Sharing the field among bonds: the XYZ model in a field on a triangle with three tails

Each site has a spin ½ with Pauli matrices X, Y, Z, and a string is a product of these. Enclose the lowest eigenvalue E₀ of
  (a) H = −3X₁X₂ − 3X₁X₃ − 3X₁X₄ − Y₁Y₄ − 3X₂X₃ − 3X₂X₅ − Y₂Y₅ − 3X₃X₆ − Y₃Y₆ − 2Z₁ − 2Z₂ − 2Z₃ − 2Z₄ − 2Z₅ − 2Z₆
  (b) H = −4X₁X₂ − Y₁Y₂ − 4X₁X₃ − Y₁Y₃ − 4X₁X₄ − Y₁Y₄ − 4X₂X₃ − Y₂Y₃ − 4X₂X₅ − Y₂Y₅ − 4X₃X₆ − Y₃Y₆ − 6Z₁ − 6Z₂ − 6Z₃ − 2Z₄ − 2Z₅ − 2Z₆
  (c) H = −5X₁X₂ − 2Y₁Y₂ − 5X₁X₃ − 2Y₁Y₃ − 3X₁X₄ + 2Z₁Z₄ − 5X₂X₃ − 2Y₂Y₃ − 3X₂X₅ + 2Z₂Z₅ − 3X₃X₆ + 2Z₃Z₆ − 8Z₁ − 8Z₂ − 8Z₃ − 8Z₄ − 8Z₅ − 8Z₆
  (d) H = −5X₁X₂ + Z₁Z₂ − 5X₁X₃ + Z₁Z₃ − 3X₁X₄ − Y₁Y₄ + Z₁Z₄ − 5X₂X₃ − Y₂Y₃ − 4X₂X₅ − 4X₃X₆ − 2Z₁ − 4Z₂ − 4Z₃ − 4Z₄ − 2Z₅ − 2Z₆

Bounds are rounded outwards (lower ones down, upper ones up). Percentages come from the rounded numbers as printed.

(a) Giving each term its own lowest eigenvalue, E₀ ≥ −33. On one bond, ZZ = q = ±1 is conserved, so YY = −qXX and the second Z is q times the first. That leaves two anticommuting strings, so xXX + yYY + zZZ with fields −b and −b′ has the lowest level qz − √((x − qy)² + (b + qb′)²), listed below for q = 1 and then −1. Each site's field may be divided among its bonds so as to raise the total. Split H into the left sides of
  −3X₁X₂ − (1/2)Z₁ ≥ min(−√(3² + (1/2)²), −√(3² + (1/2)²)) = −√37/2
  −3X₁X₃ − (1/2)Z₃ ≥ −√37/2
  −3X₁X₄ − Y₁Y₄ − (3/2)Z₁ − 2Z₄ ≥ min(−√(2² + (7/2)²), −√(4² + (1/2)²)) = −√65/2
  −3X₂X₃ − (1/2)Z₂ ≥ −√37/2
  −3X₂X₅ − Y₂Y₅ − (3/2)Z₂ − 2Z₅ ≥ −√65/2
  −3X₃X₆ − Y₃Y₆ − (3/2)Z₃ − 2Z₆ ≥ −√65/2
So E₀ ≥ −3√37/2 − 3√65/2 ≥ −21.2176.

For an upper bound, take these blocks side by side (unnormalized, with Z = 1 on ↑):
  5|↑↑⟩ − 3|↑↓⟩ − 4|↓↑⟩ + 2|↓↓⟩ on sites 1 and 4, with ⟨X₁⟩ = −26/27, ⟨Z₁⟩ = 7/27, ⟨Z₄⟩ = 14/27, ⟨X₁X₄⟩ = 22/27, ⟨Y₁Y₄⟩ = 2/27
  5|↑↑⟩ − 3|↑↓⟩ − 4|↓↑⟩ + 2|↓↓⟩ on sites 2 and 5, with ⟨X₂⟩ = −26/27, ⟨Z₂⟩ = 7/27, ⟨Z₅⟩ = 14/27, ⟨X₂X₅⟩ = 22/27, ⟨Y₂Y₅⟩ = 2/27
  5|↑↑⟩ − 3|↑↓⟩ − 4|↓↑⟩ + 2|↓↓⟩ on sites 3 and 6, with ⟨X₃⟩ = −26/27, ⟨Z₃⟩ = 7/27, ⟨Z₆⟩ = 14/27, ⟨X₃X₆⟩ = 22/27, ⟨Y₃Y₆⟩ = 2/27
A term's mean is the product of its parts' means in the blocks. This gives ⟨H⟩ = −3·(−26/27)·(−26/27) − 3·(−26/27)·(−26/27) − 3·(22/27) − 2/27 − 3·(−26/27)·(−26/27) − 3·(22/27) − 2/27 − 3·(22/27) − 2/27 − 2·(7/27) − 2·(7/27) − 2·(7/27) − 2·(14/27) − 2·(14/27) − 2·(14/27) = −1666/81 ≤ −20.5679.

Hence −21.2176 ≤ E₀ ≤ −20.5679, a gap of 3.2% of the trial energy's depth below the spectrum's mean (at 0). Numerically (uncertified) E₀ ≈ −20.6049, so the lower bound has 94% of the slack.

(b) Term by term, E₀ ≥ −54. Split H into the left sides of
  −4X₁X₂ − Y₁Y₂ − 2Z₁ − 2Z₂ ≥ min(−√(3² + 4²), −√(5² + 0²)) = −5
  −4X₁X₃ − Y₁Y₃ − 2Z₁ − 2Z₃ ≥ −5
  −4X₁X₄ − Y₁Y₄ − 2Z₁ − 2Z₄ ≥ −5
  −4X₂X₃ − Y₂Y₃ − 2Z₂ − 2Z₃ ≥ −5
  −4X₂X₅ − Y₂Y₅ − 2Z₂ − 2Z₅ ≥ −5
  −4X₃X₆ − Y₃Y₆ − 2Z₃ − 2Z₆ ≥ −5
So E₀ ≥ −30.

Both values of q tie on every bond, as these fields are tuned to make a product state exact. With ⟨Z⟩ = 1/2 and ⟨X⟩ = √3/2 on every site, ⟨H⟩ = −24·(3/4) − 24·(1/2) = −30. The bounds meet, so E₀ = −30.

(c) Term by term, E₀ ≥ −84. Split H into the left sides of
  −5X₁X₂ − 2Y₁Y₂ − 3Z₁ − 3Z₂ ≥ min(−√(3² + 6²), −√(7² + 0²)) = −7
  −5X₁X₃ − 2Y₁Y₃ − 3Z₁ − 3Z₃ ≥ −7
  −3X₁X₄ + 2Z₁Z₄ − 2Z₁ − 8Z₄ ≥ min(2 − √(3² + 10²), −2 − √(3² + 6²)) = −2 − 3√5
  −5X₂X₃ − 2Y₂Y₃ − 3Z₂ − 3Z₃ ≥ −7
  −3X₂X₅ + 2Z₂Z₅ − 2Z₂ − 8Z₅ ≥ −2 − 3√5
  −3X₃X₆ + 2Z₃Z₆ − 2Z₃ − 8Z₆ ≥ −2 − 3√5
So E₀ ≥ −27 − 9√5 ≥ −47.1247.

For an upper bound, take these blocks side by side:
  2|↑⟩ + |↓⟩ on site 1, with ⟨X₁⟩ = 4/5, ⟨Y₁⟩ = 0, ⟨Z₁⟩ = 3/5
  2|↑⟩ + |↓⟩ on site 2, with ⟨X₂⟩ = 4/5, ⟨Y₂⟩ = 0, ⟨Z₂⟩ = 3/5
  2|↑⟩ + |↓⟩ on site 3, with ⟨X₃⟩ = 4/5, ⟨Y₃⟩ = 0, ⟨Z₃⟩ = 3/5
  5|↑⟩ + |↓⟩ on site 4, with ⟨X₄⟩ = 5/13, ⟨Z₄⟩ = 12/13
  5|↑⟩ + |↓⟩ on site 5, with ⟨X₅⟩ = 5/13, ⟨Z₅⟩ = 12/13
  5|↑⟩ + |↓⟩ on site 6, with ⟨X₆⟩ = 5/13, ⟨Z₆⟩ = 12/13
This gives ⟨H⟩ = −5·(4/5)·(4/5) − 5·(4/5)·(4/5) − 3·(4/5)·(5/13) + 2·(3/5)·(12/13) − 5·(4/5)·(4/5) − 3·(4/5)·(5/13) + 2·(3/5)·(12/13) − 3·(4/5)·(5/13) + 2·(3/5)·(12/13) − 8·(3/5) − 8·(3/5) − 8·(3/5) − 8·(12/13) − 8·(12/13) − 8·(12/13) = −228/5 = −45.6.

Hence −47.1247 ≤ E₀ ≤ −45.6, a gap of 3.3% of the trial energy's depth below the spectrum's mean (at 0). Numerically E₀ ≈ −46.1290, so the lower bound has 65% of the slack.

(d) Term by term, E₀ ≥ −49. Split H into the left sides of
  −5X₁X₂ + Z₁Z₂ + (1/2)Z₁ − (3/2)Z₂ ≥ min(1 − √(5² + 1²), −1 − √(5² + 2²)) = −1 − √29
  −5X₁X₃ + Z₁Z₃ − (1/2)Z₁ − 2Z₃ ≥ min(1 − √(5² + (5/2)²), −1 − √(5² + (3/2)²)) = −1 − √109/2
  −3X₁X₄ − Y₁Y₄ + Z₁Z₄ − 2Z₁ − 4Z₄ ≥ min(1 − √(2² + 6²), −1 − √(4² + 2²)) = −1 − 2√5
  −5X₂X₃ − Y₂Y₃ − (5/2)Z₂ − 2Z₃ ≥ min(−√(4² + (9/2)²), −√(6² + (1/2)²)) = −√145/2
  −4X₂X₅ − 2Z₅ ≥ min(−√(4² + 2²), −√(4² + 2²)) = −2√5
  −4X₃X₆ − 2Z₆ ≥ −2√5
So E₀ ≥ −3 − 6√5 − √29 − √109/2 − √145/2 ≥ −33.0426.

For an upper bound, take these blocks side by side:
  4|↑↑⟩ − 3|↑↓⟩ − 4|↓↑⟩ + 3|↓↓⟩ on sites 1 and 3, with ⟨X₁⟩ = −1, ⟨Y₁⟩ = ⟨Z₁⟩ = ⟨Y₃⟩ = ⟨Z₁Z₃⟩ = 0, ⟨X₃⟩ = −24/25, ⟨Z₃⟩ = 7/25, ⟨X₁X₃⟩ = 24/25
  7|↑↑⟩ − 4|↑↓⟩ − 5|↓↑⟩ + 3|↓↓⟩ on sites 2 and 5, with ⟨X₂⟩ = −94/99, ⟨Y₂⟩ = 0, ⟨Z₂⟩ = 31/99, ⟨Z₅⟩ = 49/99, ⟨X₂X₅⟩ = 82/99
  3|↑⟩ − |↓⟩ on site 4, with ⟨X₄⟩ = −3/5, ⟨Y₄⟩ = 0, ⟨Z₄⟩ = 4/5
  3|↑⟩ − 2|↓⟩ on site 6, with ⟨X₆⟩ = −12/13, ⟨Z₆⟩ = 5/13
This gives ⟨H⟩ = −5·(−1)·(−94/99) − 5·(24/25) − 3·(−1)·(−3/5) − 5·(−94/99)·(−24/25) − 4·(82/99) − 4·(−24/25)·(−12/13) − 4·(31/99) − 4·(7/25) − 4·(4/5) − 2·(49/99) − 2·(5/13) ≤ −30.0944.

Hence −33.0426 ≤ E₀ ≤ −30.0944, a gap of 9.8% of the trial energy's depth below the spectrum's mean (at 0). Numerically E₀ ≈ −30.4527, so the lower bound has 88% of the slack.